Exactly solvable pieces for the spin-1/2 Heisenberg model on a bond-depleted simple cubic lattice, J = (1, 1, 1, 1)

Spins 1/2 sit on an infinite simple cubic lattice with 1/3 of its bonds removed. Its 3D cell has three sites (A, B, C), and B(1,−1,0) is B shifted by (1,−1,0) cells. Each cell's six bonds form four symmetry classes:
class 1, J₁ = 1: A–B, A–B(1,−1,0) (making chains)
class 2, J₂ = 1: A–C, A–C(1,−1,0) (making chains)
class 3, J₃ = 1: B–C(0,0,1) (making dimers)
class 4, J₄ = 1: A–B(1,0,0) (making dimers)
H = Σ J Sᵢ·Sⱼ counts each bond once, with ħ = 1. Bound the ground-state energy per site, e.

Decimal bounds are rounded outwards (lower ones down, upper ones up). Gaps and percentages come from the printed numbers.

Let cₖ be the mean of ⟨S·S⟩ over class k. The classes have 2/3, 2/3, 1/3 and 1/3 bonds per site, so e = (2/3)c₁ + (2/3)c₂ + (1/3)c₃ + (1/3)c₄. An operator inequality on a small piece, averaged over its symmetry copies, constrains c₁, c₂, c₃ and c₄ in any state. Minimizing e under such constraints gives a lower bound. A piece's sites are numbered as listed, and a sum of spins shares its letter with its quantum number.

Single bonds allow −3/4 ≤ c₁, c₂, c₃, c₄ ≤ 1/4, so e ≥ −3/2, with the optimum c = (−3/4, −3/4, −3/4, −3/4).

Stars.
(a) On the three-arm star {C, A, B(0,0,−1), A(−1,1,0)}, K = S₂+S₃+S₄ and T = S₁+K give S₁·K = (1/2)T(T+1) − (1/2)K(K+1) − 3/8, with minimum −5/4 at (K, T) = (3/2, 1) (next −3/4 at (1/2, 0), then 1/4 at (1/2, 1)). Its bonds 1–2, 1–4 (class 2) and 1–3 (class 3) give 2c₂ + c₃ ≥ −5/4, which the last optimum's −9/4 violates.
(b) On the four-arm star {B, A, A(−1,0,0), C(0,0,1), A(−1,1,0)}, K = S₂+S₃+S₄+S₅ and T = S₁+K give S₁·K = (1/2)T(T+1) − (1/2)K(K+1) − 3/8, with minimum −3/2 at (K, T) = (2, 3/2) (next −1 at (1, 1/2), then 0 at (0, 1/2)). Its bonds 1–2, 1–5 (class 1), 1–4 (class 3) and 1–3 (class 4) give 2c₁ + c₃ + c₄ ≥ −3/2, which the last optimum's −3 violates.
(c) On the five-arm star {A, B, C, B(1,0,0), B(1,−1,0), C(1,−1,0)}, K = S₂+…+S₆ and T = S₁+K give S₁·K = (1/2)T(T+1) − (1/2)K(K+1) − 3/8, with minimum −7/4 at (K, T) = (5/2, 2) (next −5/4 at (3/2, 1), then −3/4 at (1/2, 0)). Its bonds 1–2, 1–5 (class 1), 1–3, 1–6 (class 2) and 1–4 (class 4) give 2c₁ + 2c₂ + c₄ ≥ −7/4, which the last optimum's −15/4 violates.
By (a), (b) and (c), e = (1/6)(2c₂ + c₃) + (1/6)(2c₁ + c₃ + c₄) + (1/6)(2c₁ + 2c₂ + c₄) ≥ −5/24 − 1/4 − 7/24 = −3/4, now at c = (−1/4, −3/8, −1/2, −1/2).

Complete multipartite pieces.
(d) On the square {A, A(1,−1,0), B(1,−1,0), C(1,−1,0)} (opposite corners first), K = S₁+S₂, L = S₃+S₄ and T = K+L give K·L = (1/2)T(T+1) − (1/2)L(L+1) − (1/2)K(K+1), with minimum −2 at (K, L, T) = (1, 1, 0) (next −1 at (1, 1, 1)). Its bonds 1–3, 2–3 (class 1) and 1–4, 2–4 (class 2) give 2c₁ + 2c₂ ≥ −2, which the last optimum's −5/4 satisfies.
They gain nothing, as c = (−1/4, −3/8, −1/2, −1/2) still satisfies the one inequality kept for these pieces.

Trial states give upper bounds.
Put B and C down and A up, reversing with each step along the third axis. Then 2 of 2, 2 of 2, 1 of 1 and 1 of 1 bonds are antiparallel, so c = (−1/4, −1/4, −1/4, −1/4) and e ≤ −1/2 = −0.5.
On each antiparallel bond, with i up and j down, now apply exp(−2iθ SˣᵢSʸⱼ), and write s = sin θ, u = cos θ. These gates commute, and a partner of spin S shortens a site's mean spin by u^(2S). Summing 2S over a site's partners gives m = 5 (A), 4 (B) and 3 (C). With g = uᵐ⁻¹, a gated bond's ⟨S·S⟩ is multiplied by gᵢgⱼ + s(gᵢ + gⱼ):
  c₁ = −(1/4)u⁷ − (1/4)su³ − (1/4)su⁴
  c₂ = −(1/4)u⁶ − (1/4)su² − (1/4)su⁴
  c₃ = −(1/4)u⁵ − (1/4)su² − (1/4)su³
  c₄ = −(1/4)u⁷ − (1/4)su³ − (1/4)su⁴
At s = 0.26, c ≈ (−0.3107, −0.3198, −0.3290, −0.3107) and e ≤ −0.6335.
Or isolate the square {A, A(1,−1,0), B(1,−1,0), C(1,−1,0)} and the bond {B, C(0,0,1)}, repeated by (1,0,0), (1,−2,0) and (0,0,1). Rotation-averaged ground states make all other bonds vanish. On {A, A(1,−1,0), B(1,−1,0), C(1,−1,0)}, the levels are those of (d). So e ≤ (−2 − 3/4)/6 = −11/24 < −0.4583.

Each row keeps the pieces above it, except in the last column. Gaps run from the exact fractions above to the −0.6335 of the gated state, relative to its magnitude.
pieces added | inequalities kept for these pieces (the strongest for each left side) | e ≥ | gap | e ≥ from these and single bonds
single bonds | 8 | −1.5000 | 137% | −1.5000
stars | 20 | −0.7500 | 18% | −0.7500
complete multipartite pieces | 1 | −0.7500 | 18% | −1.1667
The last column also rests on:
  for complete multipartite pieces, e = (1/3)c₃ + (1/3)c₄ + (1/3)(2c₁ + 2c₂) ≥ −1/4 − 1/4 − 2/3 = −7/6
Of the inequalities kept in all rows together, 17 aren't printed above, as no bound in the table needs them.

So −0.7500 ≤ e ≤ −0.6335. The gated state leaves slack 0.2814 in (a), 0.2389 in (b) and 0.1783 in (c). Multiplied by 1/6, 1/6 and 1/6, that is 40%, 34% and 26% of the gap of 0.1165. With e ≤ −0.6335, the inequalities above force c₁ ≤ 0.050; −0.550 ≤ c₂ ≤ −0.200; c₃ ≤ −0.150.

Varying J₄ alone also uses:
  2c₁ + c₃ ≥ −5/4, from equal weights on the three-arm star {B, A, C(0,0,1), A(−1,1,0)}
  c₁ + c₃ + c₄ ≥ −5/4, from equal weights on the three-arm star {B, A, A(−1,0,0), C(0,0,1)}
  2c₁ + 2c₂ ≥ −3/2, from equal weights on the four-arm star {A, B, C, B(1,−1,0), C(1,−1,0)}
  c₁ + 2c₂ + c₄ ≥ −3/2, from equal weights on the four-arm star {A, B, C, B(1,0,0), C(1,−1,0)}
The bound is then a broken line:
J₄ | optimal c | e ≥
0 to 1 | (−3/8, −3/8, −1/2, −1/4) | −2/3 − (1/12)J₄
1 to 2 | (−1/4, −3/8, −1/2, −1/2) | −7/12 − (1/6)J₄